Delsarte–Yudin bounds for 48 particles on the sphere S⁶ with the logarithmic repulsion −ln r

N = 48 classical particles lie on the unit sphere in ℝ⁷, and r is the chord between two. The energy E sums −ln r over all 1128 pairs, and E₀ is its minimum.

Bounds are rounded outwards (lower ones down, upper ones up). Gaps come from the printed bounds.

With t = x·y = 1 − r²/2, a pair has f(t) = −½ ln(2 − 2t). The zonal polynomials of S⁶ are P₁ = t, P₂ = (7t² − 1)/6, P₃ = (3t³ − t)/2, P₄ = (33t⁴ − 18t² + 1)/16, P₅ = (143t⁵ − 110t³ + 15t)/48, … By the addition theorem, each structure factor S_k = 1 + (1/24) Σ_pairs P_k(t) is a sum of squares. For h = Σ c_k P_k,
E = 1152 c₀ − 24 h(1) + Σ_pairs (f − h) + 24 Σ_(k≥1) c_k S_k,
so E₀ ≥ 1152 c₀ − 24 h(1) if h ≤ f and c₁, c₂, … ≥ 0.

Where should h touch f? The uniform moments are ⟨t^j⟩ = 0, 1/7, 0, 1/21, 0, … If S₁ to S_m vanished, a particle's 47 partners would have Σ t^j = 48⟨t^j⟩ − 1 = −1, 41/7, −1, 9/7, −1, … up to j = m. Rule m, the Gauss or Radau quadrature for these sums, puts w partners at each root t of a polynomial. As f's derivatives are nonnegative, its Hermite interpolant there is an h ≤ f. Each has c_k ≥ 0, and proves E₀ ≥ 24 Σ w f. The last column is the rule's own 1 + Σ w P_(m+1)(t), which no real configuration can make negative. All entries are calculated from the unrounded t and w.
m | polynomial | t (w) | f(t) | lower bound | S_(m+1)
1 | 47t + 1 | −0.021 (47) | −0.3571 | −402.9 | −6.8
2 | (t + 1)(161t − 17) | −1 (5.39), 0.106 (41.61) | −0.6931, −0.2908 | −380.1 | −6.5
3 | 140t² + 21t − 17 | −0.431 (19.96), 0.281 (27.04) | −0.5259, −0.1813 | −369.587 | −0.88
4 | (t + 1)(153t² + 8t − 17) | −1 (0.7), −0.361 (21.8), 0.308 (24.51) | −0.6931, −0.5005, −0.1623 | −368.878 | 0.71
At m = 5, 39t³ + 63t² + t − 7 has a root outside (−1, 1). Rule 4 has S₆ = 3.2, S₇ = −0.017, S₈ = 0.82, S₉ = 0.47, S₁₀ = 2.0.

For an explicit h of degree 4, round the nodes to −1, −0.4, −0.4, 0.3, 0.3 (doubled where h is tangent). Calculated unrounded and shown to 6 decimals, f's divided differences are
order 0: −0.693147, −0.51481, −0.51481, −0.168236, −0.168236
order 1: 0.297229, 0.357143, 0.495105, 0.714286
order 2: 0.099856, 0.197089, 0.313115
order 3: 0.074794, 0.165752
order 4: 0.069967
h = −0.693147 + 0.297229(t + 1) + 0.099856(t + 1)(t + 0.4) + 0.074794(t + 1)(t + 0.4)² + 0.069967(t + 1)(t + 0.4)²(t − 0.3)
= −0.347367 + 0.499875t + 0.263872t² + 0.179745t³ + 0.069967t⁴
= −0.306339 + 0.55979 P₁ + 0.258888 P₂ + 0.11983 P₃ + 0.033923 P₄.
Here f − h = (t + 1)(t + 0.4)²(t − 0.3)² f⁽⁵⁾(ξ)/120 ≥ 0, h(1) = 0.666092 and E₀ ≥ −368.89.

Rule 4 violates S₇ ≥ 0. Linear programs go further, with h ≤ f proved in interval arithmetic.
degree | k > 4 held at S_k ≈ 0 | nearest shells t (w) with w ≥ 0.01, uncertified | lower bound | next S_k ≤ −0.002 (k ≤ 18) | seconds
7 | 7 | −0.998 (0.7), −0.36 (21.79), 0.308 (24.5) | −368.877 | – | 0.03

The best of 1000 numerical descents has, numerically, 5 kinds of site (15 + 15 + 10 + 5 + 3), with t from −0.988 to 0.439. Its verified energy gives −368.877 ≤ E₀ ≤ −368.614. Random positions average −340.07, so the correlation energy (the amount that the upper bound saves) is 28.54. Relative to the correlation energy, the gap is 120% at degree 1, 40% at 2, 3.4% at 3, 0.93% at 4 and 0.92% at 7.

Of the remaining gap of 0.263, Σ (f − h) supplies 42.0% (all shares are uncertified, and from unrounded values). Here the trial's pairs are assigned to the relaxed optimum's nearest shell in t:
r | partners, relaxed | partners, trial | share of gap
1.176 | 24.5 | 24.29 | 27.7%
1.649 | 21.8 | 22.08 | 14.3%
1.999 | 0.70 | 0.63 | under 0.1%
The S_k supply 58.0%. Forbidding P_k at degree 7 adds the last column to the relative gap. A 0 means zero within the solvers' tolerance.
k | c_k | relaxed S_k | trial S_k | share of gap | loss
1 | 0.560 | 0 | 0 | 0% | 929%
2 | 0.260 | 0 | 0.00069 | 1.6% | 113%
3 | 0.121 | 0 | 0.0022 | 2.4% | 34%
4 | 0.0363 | 0 | 0.14 | 47.1% | 2.5%
5 | 0 | 0.72 | 0.77 | 0% | 0
6 | 0 | 3.2 | 2.8 | 0% | 0
7 | 0.00216 | 0 | 0.35 | 6.9% | 0.0030%

No slack term can exceed the gap, so a ground state has every r ≥ 0.47 (by interval bounds on the last f − h; the trial's least is 1.059) and S₁ ≤ 0.263/(24c₁) ≤ 0.020, or |Σx| ≤ 0.98.